Two-electron density-matrix bounds for quartet TiCl at 2.7 Å, (5e, 7o)

The bond is stretched from 2.23 to 2.7 Å. H is the Coulomb Hamiltonian of 5 electrons in the 7 natural orbitals of a ⁴B₂ CASSCF/cc-pVDZ solution, with 17 inner orbitals (9 a₁, 4 b₁, 4 b₂) kept full. This finite model is defined by its integrals in double precision, and its lower bounds say nothing about the continuum.

Orbitals (C2v labels; main atomic weights; outer means beyond the valence shells):
1 (a₁): σ on Cl; Cl 3p 73%, Cl 3s 18%
2 (a₁): Ti 4sσ
3 (a₁), 4 (a₂): Ti 3dδ
5 (b₂), 6 (b₁): Ti 3dπ
7 (a₁): outer σ

The determinant Φ with occupations |2110100⟩ and unpaired spins up lies at −1307.9900 hartree. E is H's lowest quartet eigenvalue, in millihartree (mEh) from there, and −E will be called the correlation energy. How closely does each positivity condition bound E, and what does it forbid?

Energy bounds are rounded outwards (lower ones down, upper ones up). The gaps and percentages that follow come from the printed numbers, and are rounded up where marked ≤ and down where marked ≥.

⟨H⟩ is linear in the one- and two-electron density matrices (the moments), so its minimum under conditions that every state obeys is a lower bound, here certified in interval arithmetic. The minimizing moments are called the optimum. With annihilators a, occupations n = a†a and their total N, ⟨B†B⟩ ≥ 0 for any linear combination B of monomials aa (D), a†a† (Q) or a†a (G). For aaa (T1) or a†aa (T2), the three-electron terms cancel in ⟨B†B + BB†⟩ ≥ 0. With S_z = S = 3/2, the sum rules are ⟨X(N↑ − 4)⟩ = ⟨X(N↓ − 1)⟩ = ⟨XS₊⟩ = 0 for X = 1 or a†a. They fix 6 ↑↑, 4 ↑↓ and 0 ↓↓ electron pairs, and 3, 18 and 15 hole pairs. The 513 distinct moments fill blocks of these sizes.
operators | A₁ | A₂ | B₁ | B₂
D, Q, ΔS_z = 0 | 19 | 10 | 10 | 10
D, Q, ΔS_z = ±1 | 6 | 5 | 5 | 5
G, ΔS_z = 0 | 38 | 20 | 20 | 20
G, ΔS_z = ±1 | 19 | 10 | 10 | 10
T1, ΔS_z = ±1/2 | 39 | 36 | 36 | 36
T1, ΔS_z = ±3/2 | 5 | 10 | 10 | 10
T2, ΔS_z = ±1/2 | 145 | 115 | 115 | 115
T2, ΔS_z = ±3/2 | 39 | 36 | 36 | 36

Full CI (60 ⁴B₂ functions) gives a state Ψ with the leading weights |2110100⟩ 0.497, |2101010⟩ 0.497, |0110102⟩ 0.0024, |0101012⟩ 0.0024 and occupations 1.989, 1.000, 0.500, 0.500, 0.500, 0.500, 0.010. With such a weight, Φ may lie well above the Hartree–Fock determinant, which would make relative gaps look smaller. Another quartet has practically the same energy, so an optimum may resemble a mixture of states more than Ψ. Ψ proves E ≤ −19.9004 and is numerically exact, so a lower bound's gap to that is its own slack. Among cheaper upper bounds, CISD (28 functions) gives −16.4 and CISDT (54 functions) gives −16.4, with excitations counted by orbital occupations.

In the ladder, Pauli caps each spin orbital at one electron. An eigenvalue is the least value of a condition's mean square over B with coefficients of norm 1, and the last column has those below −10⁻⁵ of the next two conditions, at each optimum.
conditions | E ≥ | gap | gap over −E | seconds | eigenvalues
D | −1348 | 1328.0996 | 6674% | 0.1 | Q −1.5, G −3.3
D+Pauli | −578 | 558.0996 | 2804% | 0.1 | Q −1.0, G −1.8
DQ | −21.094 | 1.1936 | 6.0% | 0.2 | G −0.072, T1 −0.063
DG | −19.9329 | 0.0325 | 0.16% | 0.3 | T1 −0.0015
DQG | −19.9321 | 0.0317 | 0.16% | 0.3 | T1 −0.0015, T2 −0.0036
DQG+T1 | −19.9009 | 0.0005 | 0.0025% | 0.7 | –
DQG+T2 | −19.9006 | 0.0002 | ≤ 0.0011% | 3.4 | –
DQG+T1+T2 | −19.9006 | 0.0002 | ≤ 0.0011% | 3.7 | –

D alone lets orbital 1 [σ on Cl] hold 2.38 electrons, and Pauli closes 58% of the D gap.

The D+Pauli optimum violates Q, for example on orbitals 1 [σ on Cl] and 2 [Ti 4sσ]. For B = a†₁↑a†₂↑, B†B = (1−n₁↑)(1−n₂↑) = 1 − n₁↑ − n₂↑ + n₁↑n₂↑ has the rounded mean 0.000 in Ψ, but −0.943 in that optimum. In all, Q closes 99.8% of the D+Pauli gap. Imposing this inequality alone gives E ≥ −418, or 29% of the gain from Q. All of Q on these 2 orbitals gives E ≥ −239, or 61% of that gain.

The DQ optimum violates G, for example on orbitals 1 [σ on Cl], 3, 4 [Ti 3dδ] and 7 [outer σ]. Take B₁ = n₁↑, B₂ = n₃↑, B₃ = n₄↑ and B₄ = a†₁↓a₇↓.
rounded mean of | Ψ | DQ
B₁†B₁ = n₁↑ | 0.995 | 0.993
B₂†B₂ = n₃↑ | 0.500 | 0.499
B₃†B₃ = n₄↑ | 0.500 | 0.498
B₄†B₄ = (1−n₁↓)n₇↓ = n₇↓ − n₁↓n₇↓ | 0.005 | 0.005
B₁†B₂ = n₁↑n₃↑ | 0.497 | 0.499
B₁†B₃ = n₁↑n₄↑ | 0.497 | 0.498
B₁†B₄ = n₁↑a†₁↓a₇↓ | 0.000 | 0.001
B₂†B₃ = n₃↑n₄↑ | 0.000 | 0.005
B₂†B₄ = n₃↑a†₁↓a₇↓ | 0.000 | 0.034
B₃†B₄ = n₄↑a†₁↓a₇↓ | 0.000 | 0.034
For B = B₁ − B₂ − B₃ + B₄, the last column gives ⟨B†B⟩ = 0.993 + 0.499 + 0.498 + 0.005 − 2×0.499 − 2×0.498 + 2×0.001 + 2×0.005 − 2×0.034 − 2×0.034 = −0.123, against 0.012 in Ψ. In all, G closes 97% of the DQ gap. Imposing this 4×4 block alone gives E ≥ −21.045, or 4.2% of the gain from G. All of G on these 4 orbitals gives E ≥ −20.531, or 48% of that gain.

The DG optimum violates Q, for example on orbitals 1 [σ on Cl] and 7 [outer σ]. For B = a†₁↑a†₇↑, B†B = (1−n₁↑)(1−n₇↑) = 1 − n₁↑ − n₇↑ + n₁↑n₇↑ has the mean 0.000001 in Ψ, but −0.000005 in that optimum. In all, Q closes 2.5% of the DG gap. Imposing this inequality alone gives E ≥ −19.9323, or 75% of the gain from Q. All of Q on these 2 orbitals gives E ≥ −19.9323, or 75% of that gain.

The DQG optimum violates T1, for example on orbitals 3, 4 [Ti 3dδ], 5, 6 [Ti 3dπ] and 7 [outer σ]. Take B₁ = a₇↑a₅↑a₄↑, B₂ = a₇↑a₆↑a₃↑ and B₃ = a₅↑a₄↑a₃↑ (braces are anticommutators).
rounded mean of | Ψ | DQG
{B₁†, B₁} = n₄↑n₅↑n₇↑ + (1−n₄↑)(1−n₅↑)(1−n₇↑) = 1 − n₄↑ − n₅↑ − n₇↑ + n₄↑n₅↑ + n₄↑n₇↑ + n₅↑n₇↑ | 0.0000 | 0.2500
{B₂†, B₂} = n₃↑n₆↑n₇↑ + (1−n₃↑)(1−n₆↑)(1−n₇↑) | 0.0000 | 0.2500
{B₃†, B₃} = n₃↑n₄↑n₅↑ + (1−n₃↑)(1−n₄↑)(1−n₅↑) | 0.0000 | 0.0000
{B₁†, B₂} = [n₇↑ + (1−n₇↑)]a†₄↑a†₅↑a₆↑a₃↑ = a†₄↑a†₅↑a₆↑a₃↑ | 0.0000 | −0.2494
{B₁†, B₃} = [n₄↑n₅↑ − (1−n₄↑)(1−n₅↑)]a†₇↑a₃↑ = −(1 − n₄↑ − n₅↑)a†₇↑a₃↑ | 0.0000 | −0.0009
{B₂†, B₃} = [n₃↑ + (1−n₃↑)]a†₆↑a†₇↑a₅↑a₄↑ = a†₆↑a†₇↑a₅↑a₄↑ | 0.0000 | −0.0009
For B = B₁ + B₂ + B₃, the last column gives ⟨B†B + BB†⟩ = 0.2500 + 0.2500 + 0.0000 − 2×0.2494 − 2×0.0009 − 2×0.0009 = −0.0024, against 0.0000 in Ψ. In all, T1 closes 98% of the DQG gap. Imposing this 3×3 block alone gives E ≥ −19.9246, or 24% of the gain from T1. All of T1 on these 5 orbitals gives E ≥ −19.9073, or 79% of that gain.

The DQG optimum violates T2, for example on orbitals 3, 4 [Ti 3dδ], 5, 6 [Ti 3dπ] and 7 [outer σ]. Take B₁ = a†₅↑a₇↑a₄↑, B₂ = a†₆↑a₇↑a₃↑ and B₃ = a†₅↑a₄↑a₃↑.
rounded mean of | Ψ | DQG
{B₁†, B₁} = n₄↑(1−n₅↑)n₇↑ + (1−n₄↑)n₅↑(1−n₇↑) = n₅↑ − n₄↑n₅↑ + n₄↑n₇↑ − n₅↑n₇↑ | 0.5000 | 0.2500
{B₂†, B₂} = n₃↑(1−n₆↑)n₇↑ + (1−n₃↑)n₆↑(1−n₇↑) | 0.5000 | 0.2500
{B₃†, B₃} = n₃↑n₄↑(1−n₅↑) + (1−n₃↑)(1−n₄↑)n₅↑ | 0.0000 | 0.0000
{B₁†, B₂} = −[n₇↑ + (1−n₇↑)]a†₄↑a†₆↑a₅↑a₃↑ = −a†₄↑a†₆↑a₅↑a₃↑ | −0.5000 | −0.2494
{B₁†, B₃} = −[n₄↑(1−n₅↑) − (1−n₄↑)n₅↑]a†₇↑a₃↑ = −(n₄↑ − n₅↑)a†₇↑a₃↑ | 0.0000 | −0.0009
{B₂†, B₃} = [n₃↑ + (1−n₃↑)]a†₅↑a†₇↑a₆↑a₄↑ = a†₅↑a†₇↑a₆↑a₄↑ | 0.0000 | −0.0009
For B = B₁ + B₂ + B₃, the last column gives ⟨B†B + BB†⟩ = 0.2500 + 0.2500 + 0.0000 − 2×0.2494 − 2×0.0009 − 2×0.0009 = −0.0024, against 0.0000 in Ψ. In all, T2 closes 99.4% of the DQG gap. Imposing this 3×3 block alone gives E ≥ −19.9299, or 7.0% of the gain from T2. All of T2 on these 5 orbitals gives E ≥ −19.9076, or 78% of that gain.

The optima's moments, here and above, are uncertified. In this selection, n with no arrow counts both spins, and S is an orbital's spin.
rounded mean of | Ψ | DQG+T1+T2 | DQG+T1 | DQG | DQ
n₁ | 1.989 | 1.989 | 1.989 | 1.989 | 1.986
n₂ | 1.000 | 1.000 | 1.000 | 1.000 | 0.994
n₃ | 0.500 | 0.500 | 0.500 | 0.500 | 0.499
n₄ | 0.500 | 0.500 | 0.500 | 0.500 | 0.498
n₅, n₆ | 0.500 | 0.500 | 0.500 | 0.500 | 0.506
n₇ | 0.010 | 0.010 | 0.010 | 0.010 | 0.012
a†₇↑a†₇↓a₁↓a₁↑ | −0.069 | −0.069 | −0.069 | −0.069 | −0.078
S₃·S₅ | 0.125 | 0.063 | 0.063 | 0.063 | 0.061
S₂·S₃ | 0.125 | 0.125 | 0.125 | 0.125 | 0.124

So −19.9006 ≤ E ≤ −19.9004. CISD provably holds at least 16.4/19.9321 ≥ 82.2% of the correlation energy by DQG, and 16.4/19.9006 ≥ 82.4% by DQG+T1+T2.